Sum-rule bounds on the polarizability of AlNC

AlNC is linear, in the order Al–N–C along z. It has Al–N = 1.87 Å and N–C = 1.19 Å. Ĥ is the Coulomb Hamiltonian of 8 electrons (18 more are frozen) in 8 orbitals: 2π⁴ 8σ² 9σ² of Hartree–Fock (RHF) in aug-cc-pVDZ, and the 4 virtual combinations spanning their coupled response to an electric field along x. Its rounded integrals define a finite-basis problem, not the continuum one. Energies are in Eh, with totals counted from E(RHF) = −334.251 Eh. The Fock levels are 2π −0.491 (68% on N), 8σ −0.478 (90% on C), 9σ −0.344 (91% on Al), v₁ 0.025, v₂ 0.182, v₃ 0.249 and v₄ 0.376. Percentages are uncertified weights of orbitals on atoms and, below, of vectors in excitations i → a of the RHF determinant (only the largest are listed).

ψ is the lowest of 480 ¹A₁ states (in C₂v). An excited state n, at ω above it, has strength s = |⟨n|X|ψ⟩|², where X sums the electrons' coordinates. Bound α_xx = 2Σs/ω in atomic units, from the sums m_k = Σsωᵏ, which are expectation values in ψ, and a sharp floor under ω. Bounds are rounded outwards. Widths are taken from the printed bounds; other table entries, intermediate steps and diagnostics use unrounded values.

X takes ψ into 444 excited ¹B₁ states, as 47% 9σ → v₁, 22% 2π → v₃ and 15% 8σ → v₂. The lowest (99% 9σ → v₁) has ω ≥ Δ = 0.204. Both ψ and Δ come from an untimed diagonalization, and are then verified. The sums are m₀ = 7.33861, m₁ = 2.83783, m₂ = 1.33152 and m₃ = 0.711695. Putting every ω at Δ gives Unsöld's α_xx ≤ 2m₀/Δ = 14.677/0.204 ≈ 72.0. The mean is a₁ = m₁/m₀ = 0.38670, so by convexity α_xx ≥ 14.677/0.38670 ≈ 37.9. With the variance b₁² = m₂/m₀ − a₁² ≈ 0.03190, the worst case is a 2×2 matrix with elements a₁, b₁ and a* that has one level at Δ. That needs a* = 0.204 + 0.03190/(0.38670 − 0.204) ≈ 0.3786, so α_xx ≤ 14.677/(0.38670 − 0.03190/0.3786) ≈ 48.6. From m₃ the true element is a₂ ≈ 0.4539, and 14.677/(0.38670 − 0.03190/0.4539) ≈ 46.3 is a lower bound again. In general the sums through m_2k fix k Lanczos steps, and α_xx = 2m₀/(a₁ − b₁²/(a₂ − b₂²/…)). As the derivatives of 1/ω alternate in sign, this is too low when cut off after a_k (Gauss), and too high when closed by the a* that puts a pole at Δ (Radau):
k | a_k | b_k | a* | α_xx ≥ | ≤ | width/middle
1 | 0.3867 | 0.1786 | 0.3786 | 37.9 | 48.6 | 25%
2 | 0.4539 | 0.2145 | 0.8154 | 46.3 | 47.9 | 3.4%
3 | 1.108 | 0.4589 | 0.9236 | 47.44 | 47.77 | 0.69%
4 | 1.408 | 0.6942 | 1.199 | 47.639 | 47.736 | 0.20%
5 | 1.552 | 0.7059 | 1.612 | 47.705 | 47.731 | 0.054%
6 | 2.431 | 0.6740 | 0.7590 | 47.7203 | 47.7266 | 0.013%

The 6 steps take 1 ms. At k = 2, Gauss puts the rounded strengths 4.347 at 0.239 and 2.991 at 0.602, and Radau 3.374 at 0.204, 3.798 at 0.525 and 0.166 at 0.927. The uncertified spectrum's main lines are 3.28 at 0.205 (99% 9σ → v₁), 1.15 at 0.493 (54% 2π → v₃) and 1.70 at 0.615 (92% 2π → v₄). Radau's pole at Δ gives 69% of its bound, and the real level 67% of α_xx. The upper side has 12% of the unrounded slack. The oscillator strengths sum to 2m₁ = 5.68, against 8 active electrons.

For comparison, coupled Hartree–Fock with all electrons and all of aug-cc-pVDZ gives α_xx = 51.5 (uncertified). At a frequency ν < 0.204, 2/ω becomes 1/(ω − ν) + 1/(ω + ν). At k = 6, the ν² coefficient of α_xx lies in [828.3, 830.3], and α_xx(ν) in:
ν | k = 1 | k = 2 | k = 6
0.061 | [38.9, 52.2] | [49.0, 51.4] | [51.083, 51.100]
0.12 | [41.9, 67.8] | [59.1, 66.3] | [65.45, 65.57]
0.18 | [48.4, 173.7] | [95.5, 166.2] | [158.0, 161.9]

Changing Al–N from 1.87 Å, with new orbitals:
Al–N | Δ | m₀ | a₁ | b₁ | α_xx at k = 1 | at k = 6
1.60 Å | 0.189 | 7.405 | 0.3807 | 0.194 | [38.9, 52.4] | [51.299, 51.312]
2.20 Å | 0.220 | 7.271 | 0.3902 | 0.161 | [37.2, 45.4] | [44.5267, 44.5317]
2.50 Å | 0.227 | 7.227 | 0.3911 | 0.149 | [36.9, 43.9] | [42.6530, 42.6603]
3.00 Å | 0.204 | 7.124 | 0.3917 | 0.138 | [36.3, 43.3] | [40.630, 40.644]

So α_xx falls at each step from 1.60 Å to 3.00 Å.